One electron on the bare nuclei of C₂H₅FO₂Si (SMILES O=C(O)C(F)[SiH3])

The 11 nuclei of C₂H₅FO₂Si are fixed by this idealized Z-matrix, in bohr and degrees:
O1
C2 O1 2.3
O3 C2 2.55 O1 119
C4 C2 2.85 O1 127 O3 −175
F5 C4 2.6 C2 112 O1 −155
Si6 C4 3.5 C2 114 O1 −35
H7 O3 1.85 C2 105 O1 0
H8 C4 2.05 C2 107 O1 90
H9 Si6 2.8 C4 112 C2 −60
H10 Si6 2.8 C4 111 C2 180
H11 Si6 2.8 C4 112 C2 65
One nonrelativistic electron in ℝ³ has H = −½Δ − Σ Zᵢ/rᵢ in atomic units. We enclose the deepest levels of this ion, C₂H₅FO₂Si⁵⁵⁺.

Bounds are rounded outwards (lower ones down, upper ones up). Percentages come from the printed numbers.

Near a nucleus Z, the other 10 attract by Φ + U₁ + U₂ + …, where the multipole Uₗ has the angular mean square (Mₗrˡ)²/(2l+1), so M₁ is the field. Its 1s level should be near e = −Z²/2 − Φ. Distances are shown rounded, but all sums use them unrounded.
O1: Φ = 6/2.3 + 8/4.18 + 6/4.62 + 9/6.66 + 14/5.999 + 1/4.15 + 1/5.53 + 1/6.71 + 1/8.66 + 1/6.09 ≈ 10.358, so e ≈ −42.358. The fields, 1.1 from C2, 0.46 from O3, 0.39 from Si6, 0.28 from C4 and 6 more, combine to M₁ = 2.24; M₂ = 0.615 and M₃ = 0.224.
O3: Φ = 8/4.18 + 6/2.55 + 6/4.53 + 9/5.01 + 14/7.53 + 1/1.85 + 1/5.35 + 1/8.17 + 1/9.63 + 1/8.86 ≈ 10.316, so e ≈ −42.316. The fields, 0.92 from C2, 0.46 from O1, 0.36 from F5, 0.29 from C4 and 6 more, combine to M₁ = 1.93; M₂ = 0.484 and M₃ = 0.189.
F5: Φ = 8/6.66 + 6/4.52 + 8/5.01 + 6/2.6 + 14/4.89 + 1/6.81 + 1/3.71 + 1/5.90 + 1/5.75 + 1/7.31 ≈ 10.192, so e ≈ −50.692. The fields, 0.89 from C4, 0.58 from Si6, 0.32 from O3, 0.29 from C2 and 6 more, combine to M₁ = 2.00; M₂ = 0.436 and M₃ = 0.129.
Si6: Φ = 8/5.999 + 6/5.34 + 8/7.53 + 6/3.5 + 9/4.89 + 1/8.78 + 1/4.68 + 3×1/2.8 ≈ 8.473, so e ≈ −106.473. The fields, 0.49 from C4, 0.38 from F5, 0.22 from O1, 0.21 from C2 and 6 more, combine to M₁ = 1.20; M₂ = 0.208 and M₃ = 0.075.

Cutting space into disjoint balls and their exterior, with Neumann conditions, lowers every level. For a nucleus alone in a ball of radius d, the slopes of hydrogen's regular s and p solutions at Zd give floors, in units of Z²: Si (d = 1) has its first two levels above −0.501×196 and −0.127×196; F (d = 1.1) has its first two levels above −0.501×81 and −0.142×81; O (d = 0.7) has its first two levels above −0.503×64 and −0.181×64; C (d = 0.7) has no level under −0.522×36; H (d = 0.6) has no level under −2.557. In C2's ball the others attract by at most Σ Z/(distance − 0.7) ≈ 8/1.6 + 8/1.85 + 6/2.15 + 9/3.82 + 14/4.64 + 1/2.82 + 1/3.27 + 1/5.57 + 1/7.000 + 1/5.66, which rounds up to 18.7. The exterior's potential is harmonic, so it is lowest on some ball's surface. For each ball, here are that attraction, the floors under its first two levels, and the floor under the potential on its surface.
ball | others | first | second | surface
O1, O3 | 12.8 | −45.0 | −24.4 | −24.3
C2 | 18.7 | −37.5 | – | −27.3
C4 | 18.3 | −37.1 | – | −26.9
F5 | 14.1 | −54.7 | −25.7 | −22.3
Si6 | 11.0 | −109.2 | −35.9 | −25.0
H8 (the worst H) | 16.3 | −18.9 | – | −18.0
So at most 4 levels lie under ρ = −37.5, set by C2's first level, and the ground energy is at least −109.2, against −1568 for the united atom. The balls tried give no ρ a full hartree above the 1s levels of C, so those aren't enclosed.

With that count, Temple's lower bound lies about σ²/(−37.5 − e) under the energy of a trial function with variance σ². A plain 1s has σ² ≈ M₁²/Z² + 9M₂²/2Z⁴ + 45M₃²/Z⁶. The factor 1 + Σ Uₗ(1/(lZ²) + r/((l+1)Z)), over l ≤ L, cancels those multipoles and gains about 9M₁²/4Z⁴ + 15M₂²/2Z⁶ + 525M₃²/8Z⁸.
O1: σ² ≈ 2.24²/64 + 0.615²/910 + 0.224²/5825 ≈ 0.079, and with every remainder bounded it is at most 0.079, costing 0.079/4.86 = 0.016. Polarizing gains 0.0028 + 1.1×10⁻⁵ + 2.0×10⁻⁷, and leaves σ² ≤ 0.00068, 7.4×10⁻⁵, 6.0×10⁻⁵ for L = 1, 2, 3.
O3: σ² ≈ 1.93²/64 + 0.484²/910 + 0.189²/5825 ≈ 0.058, and with every remainder bounded it is at most 0.059, costing 0.059/4.82 = 0.012. Polarizing gains 0.0020 + 6.7×10⁻⁶ + 1.4×10⁻⁷, and leaves σ² ≤ 0.00041, 4.3×10⁻⁵, 3.4×10⁻⁵ for L = 1, 2, 3.
F5: σ² ≈ 2.00²/81 + 0.436²/1458 + 0.129²/11810 ≈ 0.050, and with every remainder bounded it is at most 0.050, costing 0.050/13.2 = 0.0038. Polarizing gains 0.0014 + 2.7×10⁻⁶ + 2.5×10⁻⁸, and leaves σ² ≤ 0.00020, 1.7×10⁻⁵, 1.4×10⁻⁵ for L = 1, 2, 3.
Si6: σ² ≈ 1.20²/196 + 0.208²/8537 + 0.075²/167323 ≈ 0.0074, and with every remainder bounded it is at most 0.0074, costing 0.0074/69.0 = 0.00011. Polarizing gains 8.4×10⁻⁵ + 4.3×10⁻⁸ + 2.5×10⁻¹⁰, and leaves σ² ≤ 5.8×10⁻⁶, 9.0×10⁻⁸, 5.3×10⁻⁸ for L = 1, 2, 3.

Lehmann's method treats the 4 functions together: if (H−λ)(H−ρ) is negative on the span of m of them, m levels lie between λ and ρ. Terms between sites are bounded by Cauchy–Schwarz. This and Ritz's upper bounds take 0.5 s of interval arithmetic. The table has each level's enclosure without polarization, its widths before rounding as L grows, and the best enclosure.
level | near | L=0 | widths at L=1, 2, 3 | best | width/Φ
1 | Si6 | [−106.47284, −106.47272] | 8×10⁻⁸, 1×10⁻⁹, 7×10⁻¹⁰ | [−106.472812571, −106.472812569] | 2×10⁻⁸%
2 | F5 | [−50.6960, −50.6921] | 2×10⁻⁵, 1×10⁻⁶, 9×10⁻⁷ | [−50.6935458, −50.6935448] | 1×10⁻⁵%
3 | O1 | [−42.375, −42.358] | 0.0001, 1×10⁻⁵, 1×10⁻⁵ | [−42.36092, −42.36090] | 0.0002%
4 | O3 | [−42.329, −42.315] | 8×10⁻⁵, 8×10⁻⁶, 6×10⁻⁶ | [−42.317906, −42.317898] | 8×10⁻⁵%

The O levels spread over at least 0.0429, from O1 up to O3. To more digits O1's e is in [−42.3581343, −42.3581342], so level 3 lies between 0.00276 and 0.00279 below it. The balls' −109.2 was 2.6% too low.